Bose–Hubbard model on the square lattice at filling 1

Each site of the infinite square lattice holds any number of bosons, n = b†b. A site has 4 neighbours.
H = −Σ_⟨ij⟩ K_ij + Σ u_i, with K_ij = b_i†b_j + h.c. and u = 5n(n − 1).
Bound e, the lowest energy per site at mean density ⟨n⟩ = 1.

Bounds and percentage ranges are rounded outwards (lower ends down, upper ends up). Gaps and other percentages come from the printed numbers.

Anderson's bound writes H as a sum of overlapping cluster Hamiltonians h, each at least its lowest level. Single bonds need no chemical potential here. Each h conserves N = Σ n, so small N can be diagonalized (levels at or near the minimum are rounded down, to certified floors). For the tail of large N, h is bounded by a sum of one-site floors, since ±K_ij ≤ n_i + n_j.
A bond has h = −K₁₂ + ¼(u₁ + u₂). On |1, 1⟩, |2, 0⟩ (symmetrized) it is [0, −2; −2, 5/2]. For N = 0…2 the lowest levels are 0, −1, −1.1085. For whole n the floor is 1.25n² − 2.25n ≥ n − 2 on each end, so h ≥ N − 4, which is at least −1 from N = 3 on. So e ≥ 2 × (−1.1085) ≥ −2.217.

For the star of bonds around a site, let h be 0.61u − 1.71n at the centre, plus the mean of 0.39u − 0.18n − 2K over its 4 neighbours. For N = 0…9 the lowest levels are 0, −2.179, −2.807, −3.208, −3.4165, −3.4164, −3.139, −2.616, −1.869, −0.896. For whole n the floor is 3.05n² − 6.76n ≥ n − 4.71 on the centre and 0.4875n² − 1.0325n ≥ n − 2.115 on each of 4 tips, so h ≥ N − 13.17, which is at least −3.17 from N = 10 on. The stars add up to H with u replaced by u − 1.89n, so e ≥ 1.89 − 3.4165 ≥ −1.527.

Trial states bound e from above. The best Gutzwiller product of one-site states that was found has probabilities P(0), P(1), … ≈ 0.169, 0.670, 0.154, 0.007, <0.001, … with |⟨b⟩| = 0.85. From its unrounded amplitudes, on-site energy 1.761 and hopping −2.888 give e ≤ −1.127. Products of clusters of 2 sites, holding 1/4 of the bonds, give −1.155. Those of 4 sites, holding 1/2 of the bonds, give −1.187.

In the table, a cluster's bonds first have equal weights within a class, each with its share of its ends. Then each u, n and bond gets its own weight. The chemical potential is optimized for every entry. Sectors up to the listed N are certified one by one, on symmetric states, which hold the lowest level by Perron–Frobenius. A double star is a bond and every bond that touches it. 'With all neighbours' adds every adjacent site, and all bonds among them. Gaps from the reweighted bounds to −1.187 are relative to T = 2.89, the size of the hopping energy in the cluster product.
clusters | sites | N ≤ | states in the largest sector | e ≥ (equal) | e ≥ (reweighted) | gap | seconds
bonds | 2 | 24 | 13 | −2.217 | −2.217 | 36% | 0.07
4-rings | 4 | 8 | 29 | −1.683 | −1.683 | 17% | 0.04
stars | 5 | 9 | 71 | −1.549 | −1.527 | 12% | 0.1
two 4-rings on one bond | 6 | 11 | 1120 | −1.538 | −1.506 | 11% | 0.5
double stars | 8 | 17 | 11514 | −1.465 | −1.421 | 8.1% | 3
bonds with all neighbours | 8 | 17 | 88605 | −1.458 | −1.417 | 8.0% | 35

Once averaged over the lattice's symmetries, a state has the same ⟨n⟩, ⟨u⟩ and ⟨K⟩ throughout each class, and reweighting exploits that. The optimum of the equally weighted bonds with all neighbours has these uncertified averages:
part | averages | its best share of the class's u or K
α: 2 sites of degree 4 | ⟨n⟩ = 1.00, ⟨u⟩ = 1.58 | 0.66
β: 2 sites of degree 1 | ⟨n⟩ = 1.00, ⟨u⟩ = 1.22 | 0.08
γ: 4 sites of degree 2 | ⟨n⟩ = 1.00, ⟨u⟩ = 1.47 | 0.26
1 bond α–α | ⟨K⟩ = 1.41 | 0.26
2 bonds α–β | ⟨K⟩ = 1.48 | 0.21
4 bonds α–γ | ⟨K⟩ = 1.45 | 0.48
2 bonds γ–γ | ⟨K⟩ = 1.55 | 0.05
After reweighting, ⟨u⟩ = 1.55 on sites and ⟨K⟩ = 1.48 on bonds. Leaving the weights of n, of u or of the bonds unoptimized gives −1.432, −1.452 or −1.450. With all weights free, also making equivalent sites agree on every P(n) up to n = 4 adds nothing visible. At the reweighted optimum (−1.417) the 8-site cluster has N = 8, and P(n) ≈ 0.150, 0.704, 0.141, 0.005, <0.001, … on a site of degree 4, against 0.164, 0.679, 0.151, 0.006, <0.001, … in the cluster product. Thus −1.417 ≤ e ≤ −1.187, and the Gutzwiller bound is too high by 2.0% to 11% of T.

With the hopping scaled by s, using reweighted two 4-rings on one bond:
s | e ≥ | Gutzwiller e ≤ | its largest |⟨b⟩|
1/4 | −0.073 | 0.000 | 0
1/2 | −0.330 | −0.033 | 0.47
3/4 | −0.822 | −0.467 | 0.76
5/4 | −2.294 | −1.889 | 0.89
3/2 | −3.140 | −2.709 | 0.92
2 | −4.924 | −4.450 | 0.95
As e is concave in s, the true hopping energy at s = 1 is at least (−4.924 + 1.187)/1 = −3.737 and at most (−1.187 + 0.33)/0.5 = −1.714.